Counting the bound states of the well r⁴e^(−r²)

In the continuum in three dimensions, H = −∇² + V(r) (ħ = 1, mass ½), with V(r) = −25r⁴e^(−r²). For E = 0 and −5, limit the number N(ℓ) of levels below E with angular momentum ℓ, and the total Σ(2ℓ + 1)N(ℓ).

Limits and their constants are rounded outwards to the digits shown (lower ones down, upper ones up), before being turned into whole counts. The tables' limits and the percentages come from the printed numbers.

In t = ln r, N(ℓ) counts the levels of −d²/dt² − q below −λ², where λ = ℓ + ½ and q = r²(E − V). At E = 0, q = 25r⁶e^(−r²), which peaks at r ≈ 1.7. As q ≤ 33.61 ≤ 6.5², only ℓ ≤ 5 can count (Hardy). Each nodal interval needs its own share of ∫q₊^p dt, where q₊ = max(q, 0) (Bargmann for p = 1, otherwise Glaser–Martin–Grosse–Thirring):
∫q₊ dt = 25, times 1/2, gives N ≤ 12.50/λ
∫q₊² dt = 9375/16 ≈ 585.94, times 3/16, gives N ≤ 109.9/λ³
∫q₊⁴ dt ≈ 464690, times 945/8192, gives N ≤ 53610/λ⁷
Solvable wells in t, with y ∝ r^b, give both limits. Pöschl and Teller's c + Ay/(1 + y)² has ⌈(√(A + b²/4) − 2√(λ² − c))/b − ½⌉ levels. A negative count means none. Interval arithmetic proves:
(a) Aimed at ℓ = 4, y = (r/1.7)⁴ allows q ≥ −17.94 + 204y/(1 + y)², so N ≥ ⌈3.105 − √(λ² + 17.94)/2⌉.
(b) Aimed at ℓ = 0, y = (r/1.6)⁴ allows q ≥ −7.25 + 136y/(1 + y)², so N ≥ ⌈2.458 − √(λ² + 7.25)/2⌉.
(c) Aimed at ℓ = 4, y = (r/1.7)⁶ allows q ≤ 6.35 + 116y/(1 + y)², so N ≤ ⌈1.364 − √(λ² − 6.35)/3⌉ for λ² > 6.35.
(d) Aimed at ℓ = 0, y = (r/1.6)⁶ allows q ≤ 0.23 + 228y/(1 + y)², so N ≤ ⌈2.066 − √(λ² − 0.23)/3⌉.
The table has the three integral limits that depend on λ, which are to be rounded down, and the lettered ones, which are to be rounded up. Then come the range that all the limits prove, and the true N from a validated node count.
ℓ | p=1 | p=2 | p=4 | (a) | (b) | (c) | (d) | proved | N
0 | 25.0 | 880 | 6870000 | 0.97 | 1.08 | none | 2.02 | 2–3 | 2
1 | 8.34 | 32.6 | 3140 | 0.85 | 0.91 | none | 1.60 | 1–2 | 2
2 | 5.00 | 7.04 | 87.9 | 0.64 | 0.62 | none | 1.25 | 1–2 | 1
3 | 3.58 | 2.57 | 8.34 | 0.35 | 0.25 | 0.56 | 0.92 | 1 | 1
4 | 2.78 | 1.21 | 1.44 | 0.01 | −0.17 | 0.13 | 0.58 | 1 | 1
5 | 2.28 | 0.67 | 0.36 | −0.37 | −0.61 | −0.26 | 0.24 | 0 | 0
The total, 29, is bracketed by 2 + 3 + 5 + 7 + 9 = 26 and 3 + 6 + 10 + 7 + 9 = 35. For ℓ ≤ 5, Bargmann alone allows 135, and all the integrals 97. Numerically, as λ rises from ½, N drops at λ ≈ 2.00 and 4.66. These have Σλ ≈ 6.66 and Σλ³ ≈ 109.2, which are 53% and 99% of their Lieb–Thirring limits, 12.50 and 109.9.

At E = −5, q = 25r⁶e^(−r²) − 5r², which peaks at r ≈ 1.6 and vanishes at 0.778 and 2.17. As q ≤ 19.64 ≤ 4.5², only ℓ ≤ 3 can count. The integrals are about 10.365, 150.884 and 42027, so N ≤ 5.183/λ, 28.30/λ³ and 4849/λ⁷.
Morse's c + A(2y − y²) has ⌈(√A − √(λ² − c))/|b| − ½⌉ levels.
(a) Aimed at ℓ = 2, y = (r/1.6)^(5/4) allows q ≥ −71.5 + 90(2y − y²), so N ≥ ⌈7.089 − 4√(λ² + 71.5)/5⌉.
(b) Aimed at ℓ = 0, y = (r/1.7)³ allows q ≥ −3.97 + 21(2y − y²), so N ≥ ⌈1.027 − √(λ² + 3.97)/3⌉.
(c) Aimed at ℓ = 2, y = (r/1.6)⁶ allows q ≤ 0.74 + 76y/(1 + y)², so N ≤ ⌈1.037 − √(λ² − 0.74)/3⌉ for λ² > 0.74.
(d) Aimed at ℓ = 0, y = (r/1.5)⁸ allows q ≤ 124y/(1 + y)², so N ≤ ⌈0.980 − λ/4⌉.
ℓ | p=1 | p=2 | p=4 | (a) | (b) | (c) | (d) | proved | N
0 | 10.4 | 227 | 621000 | 0.31 | 0.34 | none | 0.86 | 1 | 1
1 | 3.46 | 8.39 | 284 | 0.21 | 0.19 | 0.63 | 0.61 | 1 | 1
2 | 2.08 | 1.82 | 7.95 | 0.03 | −0.04 | 0.26 | 0.36 | 1 | 1
3 | 1.49 | 0.67 | 0.76 | −0.24 | −0.32 | −0.09 | 0.11 | 0 | 0
The total is exactly 1 + 3 + 5 = 9.